The hyperfine ground state of an organic radical with 17 nuclei

A spin 1/2, S₁, has H = Σ A S₁·I (model values, MHz) with 4 × ¹⁹F (I = 1/2, A = 60), 2 × ¹H (I = 1/2, A = 20), 4 × ¹⁹F (I = 1/2, A = 12), 4 × ¹H (I = 1/2, A = 2) and 3 × ¹H (I = 1/2, A = −8). Bound the lowest energy E₀.

Bounds are rounded outwards (lower ones down, upper ones up), term by term in the sums for δ. Errors come from the printed bounds.

E₀ is at least the sum of the minima of H's parts, and for spins a ≤ b a dot product lies between −a(b+1) and ab. Nucleus by nucleus, E₀ ≥ −4×60×(1/2)×(1/2 + 1) − 2×20×(1/2)×(1/2 + 1) − 4×12×(1/2)×(1/2 + 1) − 4×2×(1/2)×(1/2 + 1) − 3×8×(1/2)×(1/2) = −258.

Call the groups' total spins S₂ to S₆. A star of bonds has no sign problem, so by Perron–Frobenius the ground state has each at its largest size, K = 4×1/2 = 2 for S₂, 2×1/2 = 1 for S₃, 4×1/2 = 2 for S₄, 4×1/2 = 2 for S₅ and 3×1/2 = 3/2 for S₆. Lieb–Mattis gives its total spin, S = |2 + 1 + 2 + 2 − 3/2 − 1/2| = 5. The collinear state gives E₀ ≤ −(1/2)×(60×2 + 20×1 + 12×2 + 2×2 + 8×3/2) = −90, and group by group E₀ ≥ −60×(1/2)×(2 + 1) − 20×(1/2)×(1 + 1) − 12×(1/2)×(2 + 1) − 2×(1/2)×(2 + 1) − 8×(1/2)×(3/2) = −137.

Slice the couplings into nested layers, each with one coupling to a sum of spins S(…):
  40 S₁·S₂ ≥ −40×(1/2)×(2 + 1) = −60
  8 S₁·S(2,3) ≥ −8×(1/2)×(3 + 1) = −16
  10 S₁·S(2,3,4) ≥ −10×(1/2)×(5 + 1) = −30
  2 S₁·S(2,3,4,5) ≥ −2×(1/2)×(7 + 1) = −8
  −8 S₁·S₆ ≥ −8×(1/2)×(3/2) = −6
So E₀ ≥ −120.

The negative couplings give at least −6, and the positive ones can be treated better. For spin 1/2 and A > 0 the ground state has every group up and the central spin down, mixed with single flip-flops. Its energy is −ΣAK/2 − δ, where the secular equation reads δ = Σ A²K/(2ΣAK + 2δ − A). Here 2ΣAK = 336 and A²K = 60²×2 = 7200, 20²×1 = 400, 12²×2 = 288, 2²×2 = 8. The right side falls with δ, so upper and lower bounds alternate, starting from half the largest A:
  δ ≤ 30 gives δ ≥ 7200/336 + 400/376 + 288/384 + 8/394 ≥ 21.42 + 1.06 + 0.75 + 0.02 = 23.25
  δ ≥ 23.25 gives δ ≤ 7200/322.5 + 400/362.5 + 288/370.5 + 8/380.5 ≤ 22.33 + 1.11 + 0.78 + 0.03 = 24.25
  δ ≤ 24.25 gives δ ≥ 7200/324.5 + 400/364.5 + 288/372.5 + 8/382.5 ≥ 22.187 + 1.097 + 0.773 + 0.02 = 24.077
  δ ≥ 24.077 gives δ ≤ 7200/324.154 + 400/364.154 + 288/372.154 + 8/382.154 ≤ 22.212 + 1.099 + 0.774 + 0.021 = 24.106
So E₀ ≥ −6 − (336/4 + 24.106) = −114.106.

From above, couple spins of sizes a and b to c (a ⊗ b → c), step by step. In a coupled state Sᵢ acts as gᵢS(X) (projection theorem), with g = 1 at first. Joining X to Y adds the energy G times the product S(X)·S(Y), where G = Σ A gᵢgⱼ over the bonds between them:
  Align S(3,4) to 3: g = 1/3 for spin 1 and 2/3 for spin 2.
  S₁ with S₂, 1/2 ⊗ 2 → 3/2: product (3.75 − 0.75 − 6)/2 = −1.5, G = 60, energy −90; g scales by (0.75 − 1.5)/3.75 = −1/5 and 6/5.
  S(1,2) with S(3,4), 3/2 ⊗ 3 → 9/2: product (24.75 − 3.75 − 12)/2 = 4.5, G = 20×(−1/5)×(1/3) + 12×(−1/5)×(2/3) = −44/15, energy −13.2; g scales by (3.75 + 4.5)/24.75 = 1/3 and 2/3.
  S(1,2,3,4) with S₆, 9/2 ⊗ 3/2 → 3: product (12 − 24.75 − 3.75)/2 = −8.25, G = −8×(−1/15) = 8/15, energy −4.4; g scales by (24.75 − 8.25)/12 = 11/8 and −3/8.
  S(1,2,3,4,6) with S₅, 3 ⊗ 2 → 5: product (30 − 12 − 6)/2 = 6, G = 2×(−11/120) = −11/60, energy −1.1.
So E₀ ≤ −90 − 13.2 − 4.4 − 1.1 = −108.7, with S = 5.

Diagonalizing 98 states certifies −113.55 ≤ E₀ ≤ −113.54 MHz. Measured from the upper end, and relative to the 23.54 that it gains below the collinear state, the errors are 614% for nuclei, 99.7% for groups, 27% for layers, 2.4% for δ and 21% for the coupled state. At total Sᶻ = 5, ⟨Sᶻ⟩ ≈ −0.349 for S₁, 1.724 for S₂, 0.931 for S₃, 1.902 for S₄, 1.988 for S₅ and −1.197 for S₆, which add up to it apart from rounding.